The lowest [3,1]Pᵉ level of four electrons on a many-valley donor of charge 20, by a homotopy in the repulsion

In an isotropic effective-mass model, four electrons with spin and valley labels are bound to a fixed charge Z = 20. In the continuum and in effective hartree, H = Σᵢ(pᵢ²/2 − 20/rᵢ) + Σᵢ<ⱼ 1/rᵢⱼ. The sector [3,1]Pᵉ has an orbital function of Young symmetry [3,1] (three electrons can share an orbital, but not four), L = 1 and even parity, with multiplets at E₁ ≤ E₂ ≤ …. Enclose E₁, starting from the fact that E₆ and the levels below it are at least what they would be without repulsion.

Bounds on energies are rounded outwards (lower ones down, upper ones up). Gaps and distances come from the printed numbers.

In lengths 1/Z, H/Z² = H₀ + λV, where H₀ is hydrogenic, V is the repulsion and λ = 1/Z. As V ≥ 0, each level eₖ(λ) rises with λ, so a lower bound proved at one λ holds at all larger ones. Near λ = 0:
k | configuration | eₖ(0) | slope
1 | 1s²2p² | −5/4 ≥ −1.25000 | 1.7944
2 | 1s²2p3p | −85/72 ≥ −1.18056 | 1.4022
3 | 1s²2p3p | −85/72 ≥ −1.18056 | 1.4534
4 | 1s²2p4p | −37/32 ≥ −1.15625 | 1.2721
5 | 1s²2p4p | −37/32 ≥ −1.15625 | 1.3212
6 | 1s²2p5p | −229/200 ≥ −1.14500 | 1.2092

Temple's inequality needs a lower bound on e₂ above the trial energy. To first order, e₁ passes e₂(0) at Z = 1.7944/0.06944 = 25.8. So we start higher, from ρ = e₆(0), and raise λ, if there's room, until the level beneath has nearly reached ρ. The Lehmann–Goerisch method, in ball arithmetic, then bounds all levels under ρ from below, and the best bound so far on the top one is the next ρ. The trial functions are sums of Gaussians exp(−Σ aᵢⱼ rᵢ·rⱼ) times one component of u × v, with u and v linear in the rᵢ, projected on [3,1]Pᵉ.

1. λ = 0.00529, with ρ = −1.14500 ≤ e₆. First order would put e₅ at −1.1493. With 400 Gaussians (700 s) the Ritz values are −1.24054, −1.17315, −1.17289, −1.14953 and −1.14928, and the lower bounds −1.24064, −1.17361, −1.17328, −1.15351 and −1.15226. The top Ritz value is 0.00428 below ρ, and the new bound on e₅ is 0.00298 below that.
2. λ = 0.00529, with ρ = −1.15226 ≤ e₅. First order would put e₄ at −1.1495. With 360 Gaussians (680 s) the Ritz values are −1.24054, −1.17315, −1.17289 and −1.14953. The last isn't below ρ, so the step fails, and we keep e₄ ≥ −1.15351.
3. λ = 0.0166, with ρ = −1.15351 ≤ e₄. First order would put e₃ at −1.1564. With 320 Gaussians (580 s) the Ritz values are −1.22064, −1.15753 and −1.15674, and the lower bounds −1.22073, −1.15972 and −1.15899. The top Ritz value is 0.00323 below ρ, and the new bound on e₃ is 0.00225 below that.
4. λ = 0.0166, with ρ = −1.15899 ≤ e₃. First order would put e₂ at −1.1573. With 280 Gaussians (460 s) the Ritz values are −1.22064 and −1.15753. The last isn't below ρ, so the step fails, and we keep e₂ ≥ −1.15972.

So E₂ ≥ −1.15972Z² for every Z ≤ 60.2. The chain has kept 59% of the distance from e₂(0) to e₆(0). With this ρ, one vector of 240 Gaussians, reoptimized for each Z, gives the following, where gaps are relative to the upper bound's rise above e₁(0).
Z | e₁ ≤ | distance below ρ | e₁ ≥ | gap
19 | −1.159903 | 0.000183 | −1.171071 | 12%
20 | −1.164202 | 0.004482 | −1.164673 | 0.55%
21 | −1.168110 | 0.008390 | −1.168350 | 0.29%
23 | −1.174949 | 0.015229 | −1.175073 | 0.17%

For Z = 20, multiplying by 400 gives −465.870 ≤ E₁ ≤ −465.680 and E₂ − E₁ ≥ 1.7. The bare e₂(0) would have been 0.016 too low. No such chain can start above H₀'s continuum, which is no higher than −9/8 in this sector. To first order e₁ gets there at Z = 14.